A local energy with a node for a linear rotor in an axial field

(a) A linear rotor has H = L² + V with V = 2 cos θ − cos³θ, in units of its rotational constant. E₀ < E₁ < … are its levels with L_z = 1. Bound the excited level E₁.
(b) As in (a), with V = 6 cos θ − cos³θ.

Bounds are rounded outwards (lower ones down, upper ones up). Gaps and percentages come from the rounded numbers as printed.

(a) Writing ψ = f(θ) sin θ e^(iϕ) turns H into −∇² + V on f, where ∇²f = f″ + 3f′ cot θ, with weight sin³θ, and V gains the constant 2. With c = cos θ ∈ [−1, 1] and the constant 2 included, V = −c³ + 2c + 2.

Let ξ = P exp(−∫W dθ) have one node in 0 < θ < π. States that vanish at ξ's node form a subspace of codimension one, on which Barta's argument works on each side, so E₁ ≥ inf U with U = Hξ/ξ = V + div W − W² + (2WP′ − ∇²P)/P and div W = W′ + 3W cot θ. W is chosen to cancel the pole, and primes mean d/dθ.

Take P = c + 1/10 and W = −(20/99) sin θ. Then
  2WP′ − ∇²P = −40c²/99 + 4c + 40/99 = (400/99 − 40c/99)(c + 1/10)
  V + div W − W² = −c³ + 400c²/9801 + 118c/99 + 19202/9801
  U = −c³ + 400c²/9801 + 26c/33 + 58802/9801
  U − 6247/1089 = −c³ + 400c²/9801 + 26c/33 + 2579/9801 = (c + 1/2)²(10201/9801 − c) + (115/39204)(1 − c) ≥ 0
so E₁ ≥ 6247/1089 > 5.73.

Upper bound. The eigenvalues of H on any two-dimensional subspace, its Ritz values, lie above E₀ and E₁ in turn. Take φ = 1 and the orthogonal χ = c. Matrix elements are taken as (g, Hh) = ∫(g′h′ + Vgh). Averaging over the normalized measure, ⟨cⁿ⁺²⟩/⟨cⁿ⟩ = (n + 1)/(n + 5) and odd moments vanish, so ⟨c²⟩ = 1/5 and ⟨c⁴⟩ = 3/35. Then
  (φ, Hφ) = ⟨−c³ + 2c + 2⟩ = 2
  (φ, Hχ) = ⟨−c⁴ + 2c² + 2c⟩ = −3/35 + 2/5 = 11/35
  (χ, Hχ) = ⟨−c⁵ + 2c³ + c² + 1⟩ = 1/5 + 1 = 6/5
  ‖χ‖² = ⟨c²⟩ = 1/5
The Ritz values solve (E − 2)(E − 6) = 121/245, so E₀ ≤ 4 − √(2² + 121/245) = 4 − √5505/35 < 1.89 and E₁ ≤ 4 + √(2² + 121/245) = 4 + √5505/35 < 6.12.

So 5.73 ≤ E₁ ≤ 6.12, a gap of 9.4% of the spacing E₁ − E₀ (4.17). Numerically (uncertified) E₁ ≈ 6.052. On the same scale the lower bound misses it by 7.7%, and the upper by 1.6%.

(b) With c = cos θ ∈ [−1, 1] and the constant 2 included, V = −c³ + 6c + 2.

Take P = c + 2/5 and W = −(20/21) sin θ. Then
  2WP′ − ∇²P = −40c²/21 + 4c + 40/21 = (100/21 − 40c/21)(c + 2/5)
  V + div W − W² = −c³ + 400c²/441 + 46c/21 + 482/441
  U = −c³ + 400c²/441 + 2c/7 + 2582/441
  U − 93/16 = −c³ + 400c²/441 + 2c/7 + 299/7056 = (c + 1/8)²(2041/1764 − c) + (341c/28224 + 2743/112896) ≥ 0
so E₁ ≥ 93/16 > 5.81.

Upper bound. Take φ = 1 and the orthogonal χ = c. Averaging over the normalized measure, ⟨cⁿ⁺²⟩/⟨cⁿ⟩ = (n + 1)/(n + 5) and odd moments vanish, so ⟨c²⟩ = 1/5 and ⟨c⁴⟩ = 3/35. Then
  (φ, Hφ) = ⟨−c³ + 6c + 2⟩ = 2
  (φ, Hχ) = ⟨−c⁴ + 6c² + 2c⟩ = −3/35 + 6/5 = 39/35
  (χ, Hχ) = ⟨−c⁵ + 6c³ + c² + 1⟩ = 1/5 + 1 = 6/5
  ‖χ‖² = ⟨c²⟩ = 1/5
The Ritz values solve (E − 2)(E − 6) = 1521/245, so E₀ ≤ 4 − √(2² + 1521/245) = 4 − √12505/35 < 0.81 and E₁ ≤ 4 + √(2² + 1521/245) = 4 + √12505/35 < 7.20.

So 5.81 ≤ E₁ ≤ 7.20, a gap of 25% of the spacing E₁ − E₀ (5.54). Numerically (uncertified) E₁ ≈ 6.227. On the same scale the lower bound misses it by 7.5%, and the upper by 18%.